Exactly solvable pieces for the spin-1 Heisenberg model on a three-coordinated tetragonal net, J = (1, 2/3)

Spins 1 sit on an infinite three-coordinated tetragonal net. Its 3D cell has eight sites (A1 to A8), and A5(0,−1,0) is A5 shifted by (0,−1,0) cells. Each cell's twelve bonds form two symmetry classes:
class 1, J₁ = 1: A1–A8, A2–A3, A4–A5, A6–A7 (making dimers)
class 2, J₂ = 2/3: A1–A2, A1–A6, A2–A4, A3–A5(0,−1,0), A3–A8(−1,0,0), A4–A6(0,0,−1), A5–A7(−1,0,0), A7–A8(0,1,1) (making chains)
H = Σ J Sᵢ·Sⱼ counts each bond once, with ħ = 1. Bound the ground-state energy per site, e.

Decimal bounds are rounded outwards (lower ones down, upper ones up). Gaps and percentages come from the printed numbers.

Let cₖ be the mean of ⟨S·S⟩ over class k. The classes have 1/2 and 1 bonds per site, so e = (1/2)c₁ + (2/3)c₂. An operator inequality on a small piece, averaged over its symmetry copies, constrains c₁ and c₂ in any state. Minimizing e under such constraints gives a lower bound. A piece's sites are numbered as listed, and a sum of spins shares its letter with its quantum number.

Single bonds allow −2 ≤ c₁, c₂ ≤ 1, so e ≥ −7/3, with the optimum c = (−2, −2).

Stars.
(a) On the two-arm star {A1, A2, A8}, K = S₂+S₃ and T = S₁+K give S₁·K = (1/2)T(T+1) − (1/2)K(K+1) − 1, with minimum −3 at (K, T) = (2, 1) (next −2 at (1, 0), then −1 at (1, 1) and (2, 2)). Its bonds 1–3 (class 1) and 1–2 (class 2) give c₁ + c₂ ≥ −3, which the last optimum's −4 violates.
(b) On the three-arm star {A1, A2, A6, A8}, K = S₂+S₃+S₄ and T = S₁+K give S₁·K = (1/2)T(T+1) − (1/2)K(K+1) − 1, with minimum −4 at (K, T) = (3, 2) (next −3 at (2, 1), then −2 at (1, 0)). Its bonds 1–4 (class 1) and 1–2, 1–3 (class 2) give c₁ + 2c₂ ≥ −4, which the last optimum's −6 violates.
By (a) and (b), e = (1/3)(c₁ + c₂) + (1/6)(c₁ + 2c₂) ≥ −1 − 2/3 = −5/3, now at c = (−2, −1).

Trial states give upper bounds.
Put A2, A5, A6 and A8 down and A1, A3, A4 and A7 up in every cell. Then 4 of 4 and 8 of 8 bonds are antiparallel, so c = (−1, −1) and e ≤ −7/6 < −1.1666.
On each antiparallel bond, with i up and j down, now apply exp(−2iθ SˣᵢSʸⱼ), and write s = sin θ, u = cos θ. These gates commute, and a partner of spin S shortens a site's mean spin by u^(2S). Summing 2S over a site's partners gives m = 6. With g = uᵐ⁻¹, a gated bond's ⟨S·S⟩ is multiplied by gᵢgⱼ + s(gᵢ + gⱼ):
  c₁ = −u¹⁰ − 2su⁵
  c₂ = −u¹⁰ − 2su⁵
At s = 0.18, c ≈ (−1.1797, −1.1797) and e ≤ −1.3763.
Or isolate the bonds {A1, A8}, {A2, A3}, {A4, A5} and {A6, A7}, repeated in every cell. Rotation-averaged ground states make all other bonds vanish. So e ≤ (−4 × 2)/8 = −1.

Each row keeps the pieces above it, except in the last column. Gaps run from the exact fractions above to the −1.3763 of the gated state, relative to its magnitude.
pieces added | inequalities kept for these pieces (the strongest for each left side) | e ≥ | gap | e ≥ from these and single bonds
single bonds | 4 | −2.3334 | 70% | −2.3334
stars | 3 | −1.6667 | 21% | −1.6667
Of the inequalities kept in all rows together, one isn't printed above, as no bound in the table needs it.

So −1.6667 ≤ e ≤ −1.3763. The gated state leaves slack 0.6406 in (a) and 0.4609 in (b). Multiplied by 1/3 and 1/6, that is 74% and 26% of the gap of 0.2904. With e ≤ −1.3763, the inequalities above force c₁ ≤ −0.257; −1.872 ≤ c₂ ≤ −0.564.

Varying J₂ alone also uses:
  2c₂ ≥ −3, from equal weights on the two-arm star {A1, A2, A6}
The bound is then a broken line:
J₂ | optimal c | e ≥
0 to 1 | (−2, −1) | −1 − J₂
1 to 2 | (−1, −3/2) | −1/2 − (3/2)J₂